Density-matrix bounds for CaOH as the Ca–O bond stretches, (7e, 7o)

The model geometry is linear, with these bond lengths in Å: Ca–O 1.96; O–H 0.96. From there Ca–O is set to r = 1.7, 1.96, 2.4, 2.8, 3.3 and 3.9 Å, the pieces moving rigidly. At each point H is the Coulomb Hamiltonian of 7 electrons in the 7 natural orbitals of a ²A₁ CASSCF/cc-pVDZ solution, with 11 inner orbitals (7 a₁, 2 b₁, 2 b₂) kept full. This finite model is defined by its integrals in double precision, and its lower bounds say nothing about the continuum.

Orbitals at 1.96 Å (C2v labels; main atomic weights; outer means beyond the valence shells):
1 (b₁), 2 (b₂): O 2pπ
3 (a₁): σ(O–H); O 2p 63%, H 1s 31%
4 (a₁): σ on Ca; Ca 4s 81%, Ca 4p 16%
5 (a₁): σ*(O–H); H 1s 59%, O 2p 22%, non-valence 11%
6 (b₁), 7 (b₂): outer O pπ

E(r) is H's lowest doublet eigenvalue, in millihartree (mEh) from −752.251 hartree. The correlation energy will mean its depth below Φ, the high-spin determinant of these orbitals with most weight in that state. How do the lower bounds hold up along this path, and what do they prove about its shape?

Energy bounds are rounded outwards (lower ones down, upper ones up). The gaps and percentages that follow come from the printed numbers.

⟨H⟩ is linear in the one- and two-electron density matrices (the moments), so its minimum under conditions that every state obeys is a lower bound, here certified in interval arithmetic. The minimizing moments are called the optimum. With annihilators a, occupations n = a†a and their total N, ⟨B†B⟩ ≥ 0 for any linear combination B of monomials aa (D), a†a† (Q) or a†a (G). For aaa (T1) or a†aa (T2), the three-electron terms cancel in ⟨B†B + BB†⟩ ≥ 0. With S_z = S = 1/2, the sum rules are ⟨X(N↑ − 4)⟩ = ⟨X(N↓ − 3)⟩ = ⟨XS₊⟩ = 0 for X = 1 or a†a.

Full CI gives the trial state Ψ (²A₁), which is numerically exact, so the gaps below are the lower bounds' own slack.
r | natural occupations | weight of Φ | correlation energy | E ≤
1.7 Å | 1.98 1.98 1.98 1.00 0.02 0.02 0.02 | 0.97 | 92.5 | −42.304
1.96 Å | 1.98 1.98 1.98 1.00 0.02 0.02 0.02 | 0.97 | 94.2 | −94.475
2.4 Å | 1.98 1.98 1.98 1.00 0.03 0.02 0.02 | 0.96 | 95.3 | −65.244
2.8 Å | 1.98 1.98 1.97 1.00 0.03 0.02 0.02 | 0.96 | 95.6 | −15.580
3.3 Å | 1.98 1.98 1.97 1.00 0.03 0.02 0.02 | 0.96 | 95.2 | 39.080
3.9 Å | 1.98 1.98 1.97 1.00 0.03 0.02 0.02 | 0.96 | 94.5 | 88.210

Lower bounds, with each gap as a share of the correlation energy:
r | DQ | DQG | DQG+T1 | DQG+T1+T2
1.7 Å | −504 (499%) | −44.64 (2.5%) | −43.684 (1.5%) | −42.546 (0.26%)
1.96 Å | −566 (501%) | −96.89 (2.6%) | −95.950 (1.6%) | −94.735 (0.28%)
2.4 Å | −555 (514%) | −67.67 (2.5%) | −66.797 (1.6%) | −65.518 (0.29%)
2.8 Å | −528 (536%) | −17.99 (2.5%) | −17.164 (1.7%) | −15.857 (0.29%)
3.3 Å | −495 (561%) | 36.65 (2.6%) | 37.463 (1.7%) | 38.806 (0.29%)
3.9 Å | −465 (585%) | 85.36 (3.0%) | 86.518 (1.8%) | 87.944 (0.28%)
mean seconds | 0.2 | 0.4 | 0.8 | 5.0

Next is the DQG optimum, uncertified. An eigenvalue is the least value of a condition's mean square over B with coefficients of norm 1 (– if above −10⁻⁵).
r | DQG gap | largest difference from Ψ's occupations | T1 eigenvalue | T2 eigenvalue | gap closed by T1
1.7 Å | 2.336 | 0.0016 | −0.0019 | −0.0025 | 41%
1.96 Å | 2.415 | 0.0016 | −0.0020 | −0.0026 | 39%
2.4 Å | 2.426 | 0.0017 | −0.0020 | −0.0026 | 36%
2.8 Å | 2.41 | 0.0017 | −0.0019 | −0.0025 | 34%
3.3 Å | 2.43 | 0.0029 | −0.0017 | −0.0024 | 33%
3.9 Å | 2.85 | 0.022 | −0.0015 | −0.0025 | 41%

At 1.96 Å, Ψ has the leading weights |2221000⟩ 0.965, |1121011⟩ 0.0077, |2201200⟩ 0.0065 (digits are occupations of that point's natural orbitals, in order). The DQG optimum violates T2, for example on orbitals 1 [O 2pπ], 3 [σ(O–H)], 5 [σ*(O–H)] and 6 [outer O pπ]. Take B₁ = a†₁↑a₃↓a₃↑ and B₂ = a†₆↑a₅↑a₃↓ (braces are anticommutators).
rounded mean of | Ψ | DQG
{B₁†, B₁} = (1−n₁↑)n₃↑n₃↓ + n₁↑(1−n₃↑)(1−n₃↓) = n₁↑ − n₁↑n₃↑ − n₁↑n₃↓ + n₃↑n₃↓ | 0.0156 | 0.0170
{B₂†, B₂} = n₃↓n₅↑(1−n₆↑) + (1−n₃↓)(1−n₅↑)n₆↑ | 0.0060 | 0.0043
{B₁†, B₂} = −[n₃↓ + (1−n₃↓)]a†₃↑a†₆↑a₅↑a₁↑ = −a†₃↑a†₆↑a₅↑a₁↑ | −0.0091 | −0.0094
In the last column the cross term's size exceeds the Cauchy–Schwarz limit √(0.0170×0.0043) = 0.0085. For B = B₁ + 2B₂, ⟨B†B + BB†⟩ = 0.0170 + 4×0.0043 − 4×0.0094 = −0.0034, against 0.0032 in Ψ. Alone, this 2×2 block gains next to nothing.

That optimum also violates T1, for example on orbitals 1 [O 2pπ], 3 [σ(O–H)], 5 [σ*(O–H)] and 6 [outer O pπ]. Take B₁ = a₆↑a₃↓a₃↑ and B₂ = a₅↑a₃↓a₁↑.
rounded mean of | Ψ | DQG
{B₁†, B₁} = n₃↑n₃↓n₆↑ + (1−n₃↑)(1−n₃↓)(1−n₆↑) = 1 − n₃↑ − n₃↓ − n₆↑ + n₃↑n₃↓ + n₃↑n₆↑ + n₃↓n₆↑ | 0.0155 | 0.0171
{B₂†, B₂} = n₁↑n₃↓n₅↑ + (1−n₁↑)(1−n₃↓)(1−n₅↑) | 0.0058 | 0.0044
{B₁†, B₂} = [n₃↓ + (1−n₃↓)]a†₃↑a†₆↑a₅↑a₁↑ = a†₃↑a†₆↑a₅↑a₁↑ | 0.0091 | 0.0094
In the last column the cross term's size exceeds the Cauchy–Schwarz limit √(0.0171×0.0044) = 0.0087. For B = B₁ − 2B₂, ⟨B†B + BB†⟩ = 0.0171 + 4×0.0044 − 4×0.0094 = −0.0029, against 0.0023 in Ψ. Alone, this 2×2 block gains next to nothing.

At 3.9 Å, where the DQG gap is largest in mEh, Ψ has the leading weights |2221000⟩ 0.964, |1121011⟩ 0.0075, |2201200⟩ 0.0072. The DQG optimum violates T2, for example on orbitals 3 [σ(O–H)], 4 [Ca 4sσ] and 5 [σ*(O–H)]. For B = a†₄↓a₅↓a₃↓, {B†, B} = n₃↓(1−n₄↓)n₅↓ + (1−n₃↓)n₄↓(1−n₅↓) = n₄↓ − n₃↓n₄↓ + n₃↓n₅↓ − n₄↓n₅↓ has the mean 0.001 in Ψ, but −0.002 in that optimum. Alone, this inequality gives E ≥ 85.43, closing 2.5% of the gap.

That optimum also violates T1, for example on orbitals 1 [O 2pπ], 4 [Ca 4sσ] and 6 [outer O pπ]. For B = a₆↓a₄↓a₁↓, {B†, B} = n₁↓n₄↓n₆↓ + (1−n₁↓)(1−n₄↓)(1−n₆↓) = 1 − n₁↓ − n₄↓ − n₆↓ + n₁↓n₄↓ + n₁↓n₆↓ + n₄↓n₆↓ has the mean 0.0005 in Ψ, but −0.0014 in that optimum. Alone, this inequality gives E ≥ 85.39, closing 1.1% of the gap.

One point's lower bound and another's upper bound enclose E(3.9 Å) − E(1.96 Å), which the trial energies put at 182.685.
conditions | at least | at most | width over that
DQG | 85.36 − (−94.475) = 179.835 | 88.210 − (−96.89) = 185.1 | 2.9%
DQG+T1 | 86.518 − (−94.475) = 180.993 | 88.210 − (−95.950) = 184.16 | 1.7%
DQG+T1+T2 | 87.944 − (−94.475) = 182.419 | 88.210 − (−94.735) = 182.945 | 0.29%
DQG proves that 1.96 Å is the lowest of these points in this orbital space, whereas DQ cannot rule out 1.7 Å, 2.4 Å, 2.8 Å, 3.3 Å or 3.9 Å.